Which solvable potential comes closest to a Coulomb potential with an exponential well in two dimensions?

In the continuum in two dimensions, H = −½∇² + V(r) in atomic units, with V(r) = −1/r − 2e^(−r). With n radial nodes, bound the levels (n = 0, |m| = 1), (n = 0, |m| = 2), (n = 1, |m| = 1) and (n = 2, m = 0) by pointwise comparison with solvable potentials. Errors, in brackets, are relative to the binding energy.

Bounds are rounded outwards (lower ones down, upper ones up). Errors and the gap come from the printed numbers.

Let U be V plus the centrifugal term. If U − W ≥ c everywhere, min–max puts each level above c plus W's level, and U − W ≤ c puts it below. Each c is proved in interval arithmetic, for rounded parameters. Only some of the forms tried are listed. On each side the last is the best, leaving aside any that barely improves on a simpler one. Errors are measured from the middle of the node count's interval.

For n = 0, |m| = 1, U = −1/r − 2e^(−r) + 0.375/r², and a validated node count gives −0.5806 < E < −0.5805.
- The Coulomb form, W = ½[s(s − 1)/r² − b/r], has the level ½[−b²/(2n + 2s)²]. With s = 1.5 and b = 3.47: W = 0.375/r² − 1.735/r and U − W ≥ −0.0008, tightest at r ≈ 1.0 and ∞. Adding ½[−(3.47/3)²] ≈ −0.6689 gives E ≥ −0.670 (15%).
- The Pöschl–Teller form, W = ½[α²s(s − 1)/sinh²(αr) − α²b(b + 1) sech²(αr)], has the level ½[−α²(b − s − 2n)²] if b > s + 2n. With α = 0.82, s = 1.17 and b = 1.98: W = 0.06687018/sinh²(0.82r) − 1.98371448 sech²(0.82r) and U − W ≥ −0.4122, tightest at r ≈ 0.55 and 1.9. Adding ½[−(0.82·0.81)²] ≈ −0.2206 gives E ≥ −0.633 (9.0%).
- From below, the search found no gain from moving s away from 1.5 in the Coulomb form.
- The oscillator form, W = ½[s(s − 1)/r² + b²r²], has the level ½[b(4n + 2s + 1)]. With s = 1.5 and b = 0.539: W = 0.375/r² + 0.1452605r² and U − W ≤ −1.3495, tightest at r ≈ 1.9. Adding ½[0.539·4] ≈ 1.0780 gives E ≤ −0.271 (53%).
- Pöschl–Teller, with α = 0.62, s = 1.5 and b = 2.99: W = 0.14415/sinh²(0.62r) − 2.29296522 sech²(0.62r) and U − W ≤ 0.0027, tightest at r ≈ 1.4 and ∞. Adding ½[−(0.62·1.49)²] ≈ −0.4267 gives E ≤ −0.424 (27%).
- Kratzer, with s = 1.76 and b = 4.69: W = 0.6688/r² − 2.345/r and U − W ≤ 0.3298, tightest at r ≈ 0.65 and 2.2. Adding ½[−(4.69/3.52)²] ≈ −0.8876 gives E ≤ −0.557 (4.1%).
- From above, the search found no gain from moving s away from 1.5 in the oscillator form.
The gap is 13%. This is how far the two best curves lie from U:
r | 0.46 | 0.88 | 1.5 | 2.5 | 3.7
probability inside r | 2% | 15% | 48% | 85% | 98%
Pöschl–Teller, below | 0.026 | 0.049 | 0.014 | 0.031 | 0.138
Kratzer, above | 0.057 | 0.010 | 0.010 | 0.003 | 0.037

For n = 0, |m| = 2, U = −1/r − 2e^(−r) + 1.875/r², and a validated node count gives −0.11599 < E < −0.11598.
- Pöschl–Teller, with α = 0.42, s = 1.71 and b = 2.15: W = 0.10708362/sinh²(0.42r) − 0.5973345 sech²(0.42r) and U − W ≥ −0.1104, tightest at r ≈ 1.7 and 4.9. Adding ½[−(0.42·0.44)²] ≈ −0.0171 gives E ≥ −0.128 (10%).
- The Eckart form, W = ½[s(s − 1)α²/sinh²(αr) − bα coth(αr)], has the level ½[−b²/(2n + 2s)² − α²(n + s)²] if b > 2α(n + s)². With α = 0.28, s = 2.5 and b = 4.65: W = 0.147/sinh²(0.28r) − 0.651 coth(0.28r) and U − W ≥ 0.55602, tightest at r ≈ 2.2 and 5.5. Adding ½[−(4.65/5)² − 0.7²] ≈ −0.67745 gives E ≥ −0.1215 (4.8%).
- Coulomb, with s = 2.5 and b = 2: W = 1.875/r² − 1/r and U − W ≤ 0, tightest at r = ∞. Adding ½[−(2/5)²] ≈ −0.0800 gives E ≤ −0.080 (31%).
- Kratzer, with s = 2.53 and b = 3.3: W = 1.93545/r² − 1.65/r and U − W ≤ 0.1223, tightest at r ≈ 3.9. Adding ½[−(3.3/5.06)²] ≈ −0.2127 gives E ≤ −0.090 (22%).
- Eckart, with α = 0.13, s = 2.57 and b = 3.96: W = 0.034094905/sinh²(0.13r) − 0.2574 coth(0.13r) and U − W ≤ 0.2576, tightest at r ≈ 3.4 and ∞. Adding ½[−(3.96/5.14)² − 0.3341²] ≈ −0.35259 gives E ≤ −0.094 (19%).

For n = 1, |m| = 1, U = −1/r − 2e^(−r) + 0.375/r², and a validated node count gives −0.1224 < E < −0.1223.
- Pöschl–Teller, with α = 0.49, s = 0.99 and b = 3.3: W = −0.001188495/sinh²(0.49r) − 1.7035095 sech²(0.49r) and U − W ≥ −0.1485, tightest at r ≈ 0.61 and 5.0. Adding ½[−(0.49·0.31)²] ≈ −0.01154 gives E ≥ −0.161 (32%).
- Eckart, with α = 0.22, s = 1.5 and b = 4.31: W = 0.01815/sinh²(0.22r) − 0.4741 coth(0.22r) and U − W ≥ 0.3784, tightest at r ≈ 1.7 and 6.7. Adding ½[−(4.31/5)² − 0.55²] ≈ −0.5228 gives E ≥ −0.145 (19%).
- Coulomb, with s = 1.5 and b = 2: W = 0.375/r² − 1/r and U − W ≤ 0, tightest at r = ∞. Adding ½[−(2/5)²] ≈ −0.0800 gives E ≤ −0.080 (35%).
- Kratzer, with s = 1.52 and b = 2.77: W = 0.3952/r² − 1.385/r and U − W ≤ 0.0629, tightest at r ≈ 4.8. Adding ½[−(2.77/5.04)²] ≈ −0.1510 gives E ≤ −0.088 (28%).
- Eckart, with α = 0.089, s = 1.57 and b = 3.39: W = 0.00354425145/sinh²(0.089r) − 0.150855 coth(0.089r) and U − W ≤ 0.1515, tightest at r ≈ 4.0 and ∞. Adding ½[−(3.39/5.14)² − 0.22873²] ≈ −0.2437 gives E ≤ −0.092 (25%).

For n = 2, m = 0, U = −1/r − 2e^(−r) − 0.125/r², and a validated node count gives −0.1103 < E < −0.1102.
- Coulomb, with s = 0.5 and b = 3.47: W = −0.125/r² − 1.735/r and U − W ≥ −0.0008, tightest at r ≈ 1.0 and ∞. Adding ½[−(3.47/5)²] ≈ −0.2408 gives E ≥ −0.242 (120%).
- Coulomb, with s = 0.5 and b = 2: W = −0.125/r² − 1/r and U − W ≤ 0, tightest at r = ∞. Adding ½[−(2/5)²] ≈ −0.0800 gives E ≤ −0.080 (27%).

By these comparisons, the step from (n = 1, |m| = 1) up to (n = 0, |m| = 2) is between −0.030 and 0.051, which leaves their order open.